Lower bounds from spin-reflection positivity for a C₁₂H₁₀ hydrocarbon with two squares in the Hubbard model

The molecule is C₁₂H₁₀, with the SMILES C=CC=C(C=C)C1=CC2=C1C=C2. Its 12 carbons, numbered in that order, have one π orbital each, and the 13 bonds are 1–2–3–4–5–6, 7–8–9–10–11–12, 4–7, 7–10 and 9–12. The Hamiltonian is H = −t Σ hᵢⱼ + U Σ nᵢ↑nᵢ↓, where hᵢⱼ = Σσ (c†ᵢσ cⱼσ + h.c.) hops along a bond. Here t = 1 and U = 4, so energies are in units of t.

E(M) is the lowest energy of this finite lattice model with 12 π electrons and Sᶻ = M, that is, with total spin at least M. We certify these energies and the spin gap.

Bounds are rounded outwards (lower ones down, upper ones up), unless marked ≈. Differences and percentages come from the printed numbers, and errors marked < are rounded up.

Atoms 1, 3, 5, 7, 9 and 11 form one sublattice, against six in the other, and we start from half the difference, M = 0. Exchange particles and holes for the down spins, with a sign on one sublattice. A state becomes a 924×924 matrix W, indexed by the occupations a of six up electrons and b of six down holes. H acts as L(W) = TW + WT + D∘W, where T is the spinless hopping, ∘ multiplies entries, and D(a, b) = 24 − 4a·b. The cross term is minus a Gram matrix.

Replacing a Hermitian W by |W| can't raise that term and changes no other, so some lowest state has W₀ ⪰ 0 (Lieb). If W ≻ 0 and L(W) ⪰ eW, then E(0) tr(W₀W) = tr(W₀L(W)) ≥ e tr(W₀W). This matrix form of Barta's bound needs only 924×924 factorizations for 853,776 amplitudes. The Hückel levels are ±2.519, ±1.892, ±1.298, ±1, ±0.553 and ±0.292. W = 1 has L(W) = 2T, so the lowest six give e ≈ 2×(−7.554) = −15.108. The best determinant found gives −5.80765 and a converged Lanczos vector −7.02207. Errors below are measured from the latter, as shares of the correlation energy between the two, 1.21442.

The matrix exp(−βT) is a projected spin-density-wave state, and multiplying its entries by exp(−gD), a Gutzwiller factor, keeps it positive. With tr W² = 1 and δ = 10⁻⁷ added to the diagonal, the largest e and the Rayleigh quotient bracket E(0) (a dash is below −100):

β | g = 0 | g = 0.05 | g = 0.1 | g = 0.2 | g = 0.3
0.3 | [−9.1, −5.3] | [−9.9, −4.9] | [−10.6, −4.3] | [−11.8, −3.2] | [−12.7, −2.2]
0.5 | [−23, −6.10] | [−8.4, −6.07] | [−8.8, −5.7] | [−10.3, −4.6] | [−11.5, −3.4]
0.7 | [−70, −5.9] | [−19, −6.35] | [−7.88, −6.38] | [−9.3, −5.5] | [−10.7, −4.3]
1.5 | [–, −4.3] | [−54, −5.6] | [−21, −6.45] | [−9.4, −6.68] | [−9.8, −5.7]
3 | [–, −3.4] | [−71, −4.9] | [−34, −5.9] | [−16.8, −6.60] | [−14.3, −5.9]
10 | [–, −3.1] | [–, −4.6] | [−97, −5.6] | [−84, −6.41] | [−81, −5.8]

The best lower bound here, at β = 0.7 and g = 0.1, errs by 71%, and the best upper bound, at β = 1.5 and g = 0.2, by 28%. Lanczos vectors grown from W = 1 needn't be positive, so δ is tuned for their lower bounds.

steps | least eigenvalue of W | δ | E(0) ≥ | error | E(0) ≤ | error
4 | −0.02 | 0.1 | −10.62 | 296% | −5.888 | 93%
8 | −0.007 | 0.1 | −9.39 | 195% | −6.766 | 21%
12 | −0.01 | 0.1 | −11.26 | 349% | −6.979 | 3.5%
16 | −0.003 | 0.03 | −10.90 | 319% | −7.0171 | 0.41%
24 | −10⁻⁴ | 0.003 | −9.25 | 183% | −7.02201 | 0.0049%
32 | −2×10⁻⁷ | 3×10⁻⁵ | −7.37 | 29% | −7.02207 | <0.0009%

After 99 Lanczos steps, W's eigenvalues begin 0.600, 0.385, 0.279, 0.219 and 0.182, and two of the 924 are below 10⁻⁷. With δ = 10⁻⁹ it proves −7.02209 ≤ E(0) ≤ −7.02207, in 12 s. Other sectors go the same way.

M | size of W | free electrons | E(M) ≥ | E(M) ≤ | E(M) − E(M − 1)
0 | 924 | −15.108 | −7.0221 | −7.0220 | –
1 | 792 | −14.524 | −6.7422 | −6.7421 | [0.2798, 0.2800]
2 | 495 | −13.418 | −6.2181 | −6.2180 | [0.5240, 0.5242]
3 | 220 | −11.418 | −5.2921 | −5.2920 | [0.9259, 0.9261]
4 | 66 | −8.822 | −4.1248 | −4.1247 | [1.1672, 1.1674]
5 | 12 | −5.038 | −2.3816 | −2.3815 | [1.7431, 1.7433]
6 | 1 | 0.000 | 0.0000 | 0.0000 | [2.3815, 2.3816]

So the ground state is a singlet, and the lowest state of higher spin is 0.2798 to 0.2800 above it, against 0.584 for free electrons.